Chiral XY chain in the potential (1 − cos x) + 0.2(1 − cos 2x)

An infinite classical chain has planar spins at angles xᵢ, and H = Σ [W(xᵢ₊₁ − xᵢ) + V(xᵢ)], with W(d) = 1 − cos(d − a) and V(x) = (1 − cos x) + 0.2(1 − cos 2x). Bound the least energy per site, E₀, over all configurations and mean twists, for a = 45°, 60°, 80°, 120°, 145° and 165°.

Bounds are rounded outwards (lower ones down, upper ones up) after allowing for numerical error, so even a round value can move by one in the last place. Gaps come from the printed bounds.

Give the link from x to y the energy W(y − x) + (V(x) + V(y))/2 + u(y) − u(x). For any bounded u the last two terms telescope, so the cheapest link bounds E₀ from below. The symmetry (x, y) → (−y, −x) allows an odd u, so take u = Σ bₘ sin mx, with m = 1 to n. A linear program chooses the bₘ, and interval arithmetic on a refined grid, with a bound on the curvature between its points, proves each minimum. By periodicity only |y − x − a| ≤ π matters.

For a = 45°, the trial state, from a search of periodic ones, has every x = 0°. It gives E₀ ≤ 0.29290. With u = 0 a cheapest link runs from about −16° to 16°, and changes sin x by 0.55, which a chain cannot do on average. Percentages are relative to the upper bound.

n | bₘ | lower bound | gap
0 | – | 0.0946 | 68%
1 | 0.7 | 0.29287 | 0.010%

For a = 60°, the trial state has every x = 0°. It gives E₀ ≤ 0.50001, while states with mean steps of 51.4° and 60° lie 68% and 79% higher (such comparisons use unrounded energies, and omit rivals with periods over 7 sites, which can lie closer or slightly lower). With u = 0 a cheapest link runs from about −21° to 21°, and changes sin x by 0.72.

n | bₘ | lower bound | gap
0 | – | 0.166 | 67%
1 | 0.87 | 0.49999 | 0.0040%

For a = 80°, the trial state has every x = 0°. It gives E₀ ≤ 0.82636, while states with mean steps of 51.4° and 60° lie 13% and 15% higher. With u = 0 a cheapest link runs from about −28° to 28°, and changes sin x by 0.94.

n | bₘ | lower bound | gap
0 | – | 0.291 | 65%
1 | 0.72 | 0.7773 | 5.9%
2 | 0.78, 0.10 | 0.82633 | 0.0036%

For a = 120°, the trial state takes x = 39.1°, 180°, 320.9° and repeats 360° further on, a mean step of 120°. It gives E₀ ≤ 1.05075, while states with mean steps of 102.9° and 90° lie 4.1% and 7.8% higher. With u = 0 a cheapest link runs from about −44° to 44°, and changes sin x by 1.4.

n | bₘ | lower bound | gap
0 | – | 0.625 | 41%
1 | 0.328 | 1.04561 | 0.49%
2 | 0.315, 0.009 | 1.04710 | 0.35%
3 | 0.27, 0.01, 0.03 | 1.05042 | 0.031%

For a = 145°, the trial state takes x = 44.7°, 206°, 360°, 514°, 675.3° and repeats 720° further on, a mean step of 144°. It gives E₀ ≤ 1.09312, while states with mean steps of 154.3° and 120° lie 1.5% and 2.6% higher. With u = 0 a cheapest link runs from about −54° to 54°, and changes sin x by 1.6.

n | bₘ | lower bound | gap
0 | – | 0.875 | 20%
1 | 0.13 | 1.0305 | 5.7%
2 | 0.166, −0.042 | 1.0564 | 3.4%
3 | 0.214, −0.051, −0.031 | 1.0733 | 1.8%
5 | not listed | 1.09212 | 0.091%

For a = 165°, the trial state takes x = 0°, 180° and repeats 360° further on, a mean step of 180°. It gives E₀ ≤ 1.03408, while states with mean steps of 154.3° and 144° lie 6.6% and 10% higher. With u = 0 a cheapest link runs from about −160° to 3°, and changes sin x by 0.39.

n | bₘ | lower bound | gap
0 | – | 0.9950 | 3.8%
1 | 0.05 | 1.0056 | 2.8%
2 | 0.039, −0.076 | 1.02823 | 0.57%
3 | 0.1041, −0.1276, −0.0341 | 1.03400 | 0.0077%

The lower bounds took 3 s.